A donor in a prolate valley and a magnetic field

The masses along x, y and z are 1, 1 and 5. In effective atomic units H = ½(p_x + A_x)² + ½(p_y + A_y)² + 0.1p_z² − 1/r, with A = ½(−y, x, 0) for a field B = 1. Enclose E, the lowest level with L_z = m = −2 and even parity under z → −z, in the 3D continuum.

Bounds are rounded outwards (lower ones down, upper ones up), and each ε up to which W ≥ 0 is proved is rounded down. Gaps and percentages come from the printed numbers.

Without the attraction the spectrum starts at E₀ = 0.5, the lowest Landau level.

Lowering every inverse mass to 0.2 and dropping the harmonic term leaves a Coulomb level with n = 3, so E ≥ −1/(2·0.2·3²) − 1 ≥ −1.2778. The kinetic energy contains 0.1(p_x² + p_y² + p_z²) and 0.4(p_x² + p_y²). Each can take part of the charge, as a Coulomb problem in 3 and 2 dimensions with n ≥ 3 and 5/2. Shares in the ratio 1.8 : 5 give E ≥ −1/13.6 − 1 ≥ −1.0736. From above, the trial function r² e^(−λr) with nℓ = 3d has ⟨H⟩ = (31/70)λ² − (1/3)λ − 1 + 1.5/λ², and λ = 1.5 gives E ≤ 0.1631.

To prove E ≥ ε, show that H − ε has no negative eigenvalue. For a share t of the kinetic energy, write H − ε = [t(p² + λ²)/2 − 1/r] + W. The bracket is diagonal in the Sturmians, which are Coulomb functions with the common exponent λ and ⟨1/r⟩ = 1. Its entries are tλn − 1, with n = radial nodes + ℓ + 1, so only the first few are negative. W is a sum of squares ‖Xψ‖². Projecting each Xψ on a few Sturmians can only lower it, and leaves a finite matrix (Bazley–Fox).

Take t = 0.2, λ = 1.2 and ε = 0.0559, so that W = 0.4|p_x − ip_y − ½i(x − iy)|² + 0.025(x² + y²) + 0.0001 in this sector, where |X|² means X†X. Drop the last term, which is positive. Let c₁ to c₈ be ψ's coefficients on (nℓ) = 3d, 4d, 5d, 5g, 6d, 6g, 7d, 7g. The bracket is nonnegative on all others, and on these it gives
  −0.28c₁² − 0.04c₂² + 0.2c₃² + 0.2c₄² + 0.44c₅² + 0.44c₆² + 0.68c₇² + 0.68c₈².
Projected on n ≤ 5, the term in |p_x − ip_y − ½i(x − iy)|² adds
  0.2833(c₁ − 3.300c₂ + 5.045c₃ − 1.286c₄ − 2.850c₅ + 1.304c₆ + 0.4716c₇ − 0.2748c₈)²
  + 0.4452(c₂ + 1.997c₃ + 0.4533c₄ − 2.209c₅ + 0.8827c₆ + 0.4389c₇ − 0.2558c₈)².
The term in x² + y² adds
  0.5208(c₁ − (√6/2)c₂ + (√21/7)c₃ − (5√7/42)c₄ − (√14/28)c₅ + (√70/84)c₆)²
  + 0.7813(c₂ − (3√14/7)c₃ + (5√42/189)c₄ + (3√21/14)c₅ − 0.3524c₆ − (√21/21)c₇ + 0.1271c₈)²
  + 0.4514(c₃ − (31√6/52)c₅ + (3√6/13)c₇)²
  + 0.5224(c₄ − (7√10/26)c₆ + (2√55/65)c₈)²
  + 0.1052(c₅ − (2/3)c₇)²
  + 0.3366(c₆ − (√22/11)c₈)².
The sum has the diagonal 0.524, 5.05, 11.9, 1.36, 6.74, 2.09, 1.06, 0.832. Eliminating c₈ down to c₁ gives the pivots 0.832, 1.04, 1.69, 3.41, 1.04, 1.82, 1.05, 0.029. With no negative pivots, E ≥ 0.0559.

Now every square is projected on n ≤ N + 1. The upper bound is Rayleigh–Ritz's on n ≤ N, with its own λ, and both are checked in interval arithmetic.
N | functions | λ | t | lower | upper | gap/binding | seconds, given λ
3 | 1 | 2 | 0.12 | 0.0738 | 0.164 | 0.22 | 0.09
4 | 2 | 2.2 | 0.106 | 0.0816 | 0.103 | 0.051 | 0.1
5 | 4 | 2.7 | 0.08 | 0.08326 | 0.0887 | 0.013 | 0.1
7 | 9 | 2.7 | 0.08 | 0.083552 | 0.08452 | 0.0023 | 0.1
9 | 16 | 3 | 0.069 | 0.0835704 | 0.083588 | 4.2e-5 | 0.1
12 | 30 | 3 | 0.069 | 0.083571441 | 0.08357210 | 1.6e-6 | 0.1
16 | 56 | 4 | 0.043 | 0.0835715052 | 0.0835715087 | 8.4e-9 | 0.1
The binding energy obeys 0.4164284913 ≤ E₀ − E ≤ 0.4164284948, and relative gaps use its lower end. The earlier lower bounds fall short of the best upper one by 327% (heaviest mass), 278% (split charge) and 6.6% (the worked projection).

At N = 9 and ε = 0.0835704, W = 0.4655|p_x − ip_y − ½i(x − iy)|² + 0.008625(x² + y²) + 0.0655p_z² + 0.0024296. Without the term in |p_x − ip_y − ½i(x − iy)|², the bound is −0.28; without x² + y², the bound is 0.037; without p_z², the bound is 0.055.

Keeping only the lowest angular momenta (up to max ℓ + 1 in the projections), at N = 9 and the same λ, with t searched afresh:
max ℓ | its weight in ψ at N = 16 (uncertified) | lower | upper
2 | 0.9988 | 0.0816 | 0.08419
4 | 0.0010 | 0.083516 | 0.08372
6 | 2.0e-4 | 0.0835692 | 0.083591

At N = 9 and λ = 3, a small t leaves more Sturmians with tλn < 1, and a large t makes W ≥ 0 fail sooner:
t | 1/(tλ) | W ≥ 0 is proved up to ε = | lower
0.007 | 47.6 | 0.4580 | none found
0.02 | 16.7 | 0.3800 | none found
0.04 | 8.33 | 0.2600 | 0.0835689
0.069 | 4.83 | 0.0860 | 0.0835704
0.13 | 2.56 | −0.2800 | −0.281

The best Ritz function's moments (uncertified), with the first trial's in brackets, are ⟨1/r⟩ ≈ 0.463 (0.500), ⟨x² + y²⟩ ≈ 5.26 (5.33), ⟨z²⟩ ≈ 0.830 (0.889), ⟨p_x² + p_y²⟩ ≈ 1.72 (1.93) and ⟨p_z²⟩ ≈ 0.309 (0.321).

Other levels, bounded the same way:
sector | level | lower | upper | level − E ≥ | ≤
m = 0, even in z | 1 | −0.67653 | −0.67642 | −0.76011 | −0.75999
m = 0, odd in z | 1 | −0.04810 | −0.04808 | −0.13168 | −0.13165
m = −1, even in z | 1 | −0.05750 | −0.05749 | −0.14108 | −0.14106

Varying B:
B | E₀ | binding at least | at most
0.3 | 0.15 | 0.24580 | 0.24581
0.7 | 0.35 | 0.35562 | 0.35563
1 | 0.5 | 0.41642 | 0.41643
1.4 | 0.7 | 0.48359 | 0.48360